The best order of 6 unequal ions in a quartic well

6 classical particles move on the x axis: 1 of kind A (charge q = 3, trap energy 0.75x⁴), 3 of kind B (charge q = 4, trap energy x⁴), 1 of kind C (charge q = 6, trap energy 1.5x⁴) and 1 of kind D (charge q = 9, trap energy 2.25x⁴). A pair at distance r adds qq′/r. Find the order in the ground state, and enclose its energy E₀.

Bounds, including the cost of other orders, are rounded outwards (lower ones down, upper ones up), and the closest rival's energy down and its slack up. Percentages come from the printed bounds.

In a fixed order each pair energy is convex in x′ − x, so it lies above its tangent at trial positions, a constant force qq′/r². The particles then decouple. With G the net force on one from the others, minimizing qx⁴/4 − Gx gives E ≥ E_trial − Σ [qx⁴/4 − Gx + ¾(G⁴/q)^(1/3)] for that whole order. Take ADBBCB at −2.31, −1.36, −0.31, 0.49, 1.37, 2.22. For each later particle, a row gives the distance, the pair energy and the force on that particle.
A₁ | 0.95, 28.4211, 29.917 | 2, 6, 3 | 2.8, 4.2857, 1.531 | 3.68, 4.8913, 1.329 | 4.53, 2.649, 0.585
D₂ | 1.05, 34.2857, 32.653 | 1.85, 19.4595, 10.519 | 2.73, 19.7802, 7.246 | 3.58, 10.0559, 2.809
B₃ | 0.8, 20, 25 | 1.68, 14.2857, 8.503 | 2.53, 6.3241, 2.5
B₄ | 0.88, 27.2727, 30.992 | 1.73, 9.2486, 5.346
C₅ | 0.85, 28.2353, 33.218
particle | G | qx³ | slack
A₁ | −36.362 | −36.979 | 0.0040
D₂ | −23.31 | −22.639 | 0.0045
B₃ | −0.35 | −0.119 | 0.017
B₄ | 0.712 | 0.471 | 0.0092
C₅ | 14.852 | 15.428 | 0.0050
B₆ | 44.458 | 43.764 | 0.0041
The rows' pair energies sum to 46.2471 + 83.5813 + 40.6098 + 36.5213 + 28.2353, and the trap adds 58.6929. The minimum for ADBBCB is therefore in [293.843, 293.888].

trial for ADBBCB | lower | upper | gap/E₀
equal spacing 0.9 from −2.25, matched to the equilibrium | 259 | 296 | 13%
equilibrium rounded to 0.1 | 290.7 | 294.3 | 1.2%
equilibrium rounded to 0.01 | 293.843 | 293.888 | 0.015%
equilibrium rounded to 0.001 | 293.88299 | 293.88332 | 0.00011%

The closest rival, ACBBDB, taken at −2.32, −1.52, −0.65, 0.15, 1.21, 2.22, has the unbalanced forces 0.3178, −0.0793, −0.2388, −0.2149, 0.6233, −0.499, so it can't go below its energy less its slack, 294.281 − 0.100 = 294.181. Certifying all 60 orders (up to reflection) at their equilibria, in interval arithmetic, took 0.1 s. The table has the lowest 14 and the highest two.
rank | order | spacings | E, at least
1 | ADBBCB | 0.94, 1.05, 0.80, 0.88, 0.86 | 293.88327
2 | ACBBDB | 0.80, 0.87, 0.80, 1.06, 1.01 | 294.279
3 | BCBADB | 0.86, 0.88, 0.73, 0.98, 1.00 | 294.327
4 | ADBBBC | 0.94, 1.04, 0.79, 0.76, 0.84 | 294.370
5 | ACBBBD | 0.79, 0.85, 0.78, 0.78, 1.00 | 294.414
6 | BCABDB | 0.85, 0.80, 0.72, 1.06, 1.00 | 294.495
7 | ADBCBB | 0.95, 1.06, 0.93, 0.86, 0.74 | 294.623
8 | BCBABD | 0.85, 0.86, 0.70, 0.70, 1.00 | 294.641
9 | BCBBAD | 0.85, 0.86, 0.78, 0.70, 0.92 | 294.651
10 | BCABBD | 0.85, 0.79, 0.70, 0.77, 1.00 | 294.682
11 | BDABBC | 1.00, 0.97, 0.72, 0.75, 0.84 | 294.823
12 | ABCBDB | 0.68, 0.85, 0.93, 1.08, 1.01 | 294.99
13 | BBCADB | 0.74, 0.86, 0.86, 0.99, 1.01 | 295.01
14 | ABCBBD | 0.68, 0.84, 0.90, 0.79, 1.01 | 295.03
59 | BABDCB | 0.67, 0.67, 1.06, 1.19, 0.87 | 297.82
60 | BABDBC | 0.67, 0.67, 1.06, 1.05, 0.86 | 297.99
The first equilibrium's energy is at most 293.88328. So 293.88327 ≤ E₀ ≤ 293.88328, and the ground state is ADBBCB. Any inequivalent order costs at least 0.39 more, about 0.13% of E₀.